Quantum bond vibrations in a C₂₃H₁₇⁺ skeleton with one five-membered ring, two six-membered rings and one eight-membered ring

In a Su–Schrieffer–Heeger model without Coulomb terms, 22 π electrons in all, each of spin ½, move on 23 carbon atoms, bonded along 1–2–3–4–5–6–7–8–9–10–11–4, 1–23–22–3, 9–15–14–13–12–10, 12–16–17–18–19–20–21–16. The one-electron matrix h has −t on each of the 26 bonds, and each t is the coordinate of its own untruncated oscillator, with the potential (t − 1)²/κ and the quantum ω. In units of an unstrained bond's hopping, κ = 0.8 and ω = 0.1. Enclose the ground energy E, counted from the free oscillators' zero-point energy.

Bounds are rounded outwards (lower ones down, upper ones up), and both terms of a bond's energy are rounded so as to lower it. The tables' gaps come from the printed numbers.

At t = 1, det(x + h) = (x − 1)(x + 1)(x² + x − 1)(x¹⁹ − x¹⁸ − 23x¹⁷ + 22x¹⁶ + 220x¹⁵ − 200x¹⁴ − 1139x¹³ + 977x¹² + 3478x¹¹ − 2791x¹⁰ − 6390x⁹ + 4747x⁸ + 6874x⁷ − 4659x⁶ − 3961x⁵ + 2386x⁴ + 979x³ − 485x² − 51x + 8). The occupied Hückel levels are −2.430, −2.218, −2.023, −1.728, −1.556, −1.292, −1.222, −1.000, −0.784, −0.618, −0.562, which before rounding give −30.864. A Lewis structure that doubles 1–23, 3–22, 4–11, 5–6, 7–8, 9–15, 10–12, 13–14, 16–21, 17–18, 19–20, at t = 1.8, gives E ≤ −11·2.8 = −30.8.

At any geometry the electrons' energy is at least −tr|X| − μ, with X = h − μ, and tr|X| ≤ tr(A + XA⁻¹X)/2 for every matrix A > 0. That is quadratic in the t's, so H lies above a set of softened harmonic oscillators. For μ = 0 and a diagonal A, each atom adds −A/2. A bond gains −ct², with c the mean of 1/A on its two atoms, and its ground energy is −c/(1 − κc) + (ω/2)(√(1 − κc) − 1).
A = 2.3, as in McClelland's bound, gives E ≥ −23·1.15 − 26(0.6667 + 0.0097) = −44.0364. Better, take A = 2.2 on the 17 atoms with two bonds and 2.6 on the six atoms with three bonds:
twelve bonds of type 2–2: c = 5/11, 1 − κc = 7/11, energy −0.7143 − 0.0102
ten bonds of type 2–3: c = 60/143, 1 − κc = 95/143, energy −0.6316 − 0.0093
four bonds of type 3–3: c = 5/13, 1 − κc = 9/13, energy −0.5556 − 0.0084
So E ≥ −(17·2.2 + 6·2.6)/2 − 12·0.7245 − 10·0.6409 − 4·0.564 = −43.859.

From above, relaxing the bonds to t = 1 + κp, with p the bond order, moves the levels to −3.50, −3.24, −3.02, −2.59, −2.29, −1.90, −1.80, −1.54, −1.19, −1.07, −0.82, at an elastic cost of 7.559. From the unrounded levels, that determinant gives E ≤ −38.367, and mixing in states with one phonon and one electron–hole pair gives E ≤ −38.466 (40 ms). The unrounded levels' HOMO–LUMO gap goes from 0.469 to 0.707. The tables give upper minus lower bound relative to the upper bound's gain over Hückel, here 7.602. The choice A = |X|, with μ at the Fermi level, makes the inequality exact at one geometry. At the relaxed one its diagonal is 1.90, 1.88, 2.14, 2.24, 1.88, 1.96, 1.94, 1.89, 2.23, 2.26, 1.76, 2.21, 1.96, 2.00, 1.96, 2.30, 1.98, 2.05, 2.01, 2.05, 1.98, 1.88, 1.90. The first two rows are worked above, and the last bound is a separate certificate with a full matrix A.
A | E ≥ | gap
a number | −44.0364 | 73%
by number of bonds | −43.859 | 71%
|X| with every t ≈ 1.47 | no bound: the oscillators are unstable | undefined
|X| at the relaxed geometry | no bound: the oscillators are unstable | undefined
optimized (40 ms) | −38.877 | 5.4%

The optimized A leaves frequencies of 0.31 to 0.82 times ω. Against the determinant it loses 0.510, 7.3% of that in the potential's minimum and 92.7% in zero-point energy, while the phonon admixture gains 0.099. Uncertified:
bonds | Hückel p | relaxed t | mean t in the lower bound
1–2, 22–23 | 0.72 | 1.62 | 1.60
1–23 | 0.57 | 1.39 | 1.40
2–3, 3–22 | 0.53 | 1.38 | 1.39
3–4 | 0.50 | 1.47 | 1.43
4–5 | 0.55 | 1.39 | 1.39
4–11 | 0.50 | 1.36 | 1.40
5–6 | 0.65 | 1.58 | 1.57
6–7 | 0.60 | 1.42 | 1.42
7–8 | 0.65 | 1.57 | 1.57
8–9 | 0.54 | 1.40 | 1.39
9–10 | 0.44 | 1.34 | 1.35
9–15 | 0.59 | 1.48 | 1.48
10–11 | 0.61 | 1.52 | 1.49
10–12 | 0.50 | 1.38 | 1.39
12–13 | 0.65 | 1.55 | 1.52
12–16 | 0.40 | 1.28 | 1.29
13–14 | 0.62 | 1.48 | 1.49
14–15 | 0.68 | 1.55 | 1.54
16–17, 16–21 | 0.61 | 1.49 | 1.49
17–18, 20–21 | 0.68 | 1.54 | 1.54
18–19, 19–20 | 0.66 | 1.53 | 1.52

one change | range of relaxed t | E ≥, relaxed A | E ≥, optimized A | E ≤ | gap
ω = 0.03 | as above | unstable | −38.532 | −38.399 | 1.8%
ω = 0.3 | as above | unstable | −39.752 | −38.629 | 14%
ω = 0.5 | as above | unstable | −40.540 | −38.763 | 22%
ω = 1 | as above | unstable | −42.315 | −39.026 | 40%
κ = 0.1 | 1.04 to 1.07 | −31.876 | −31.874 | −31.815 | 6.2%
κ = 0.2 | 1.08 to 1.15 | −32.884 | −32.880 | −32.765 | 6.0%
κ = 0.3 | 1.11 to 1.22 | −33.890 | −33.882 | −33.714 | 5.9%
κ = 1.2 | 1.41 to 2.01 | unstable | −42.905 | −42.302 | 5.3%
κ = 1.5 | 1.49 to 2.32 | unstable | −45.972 | −45.220 | 5.2%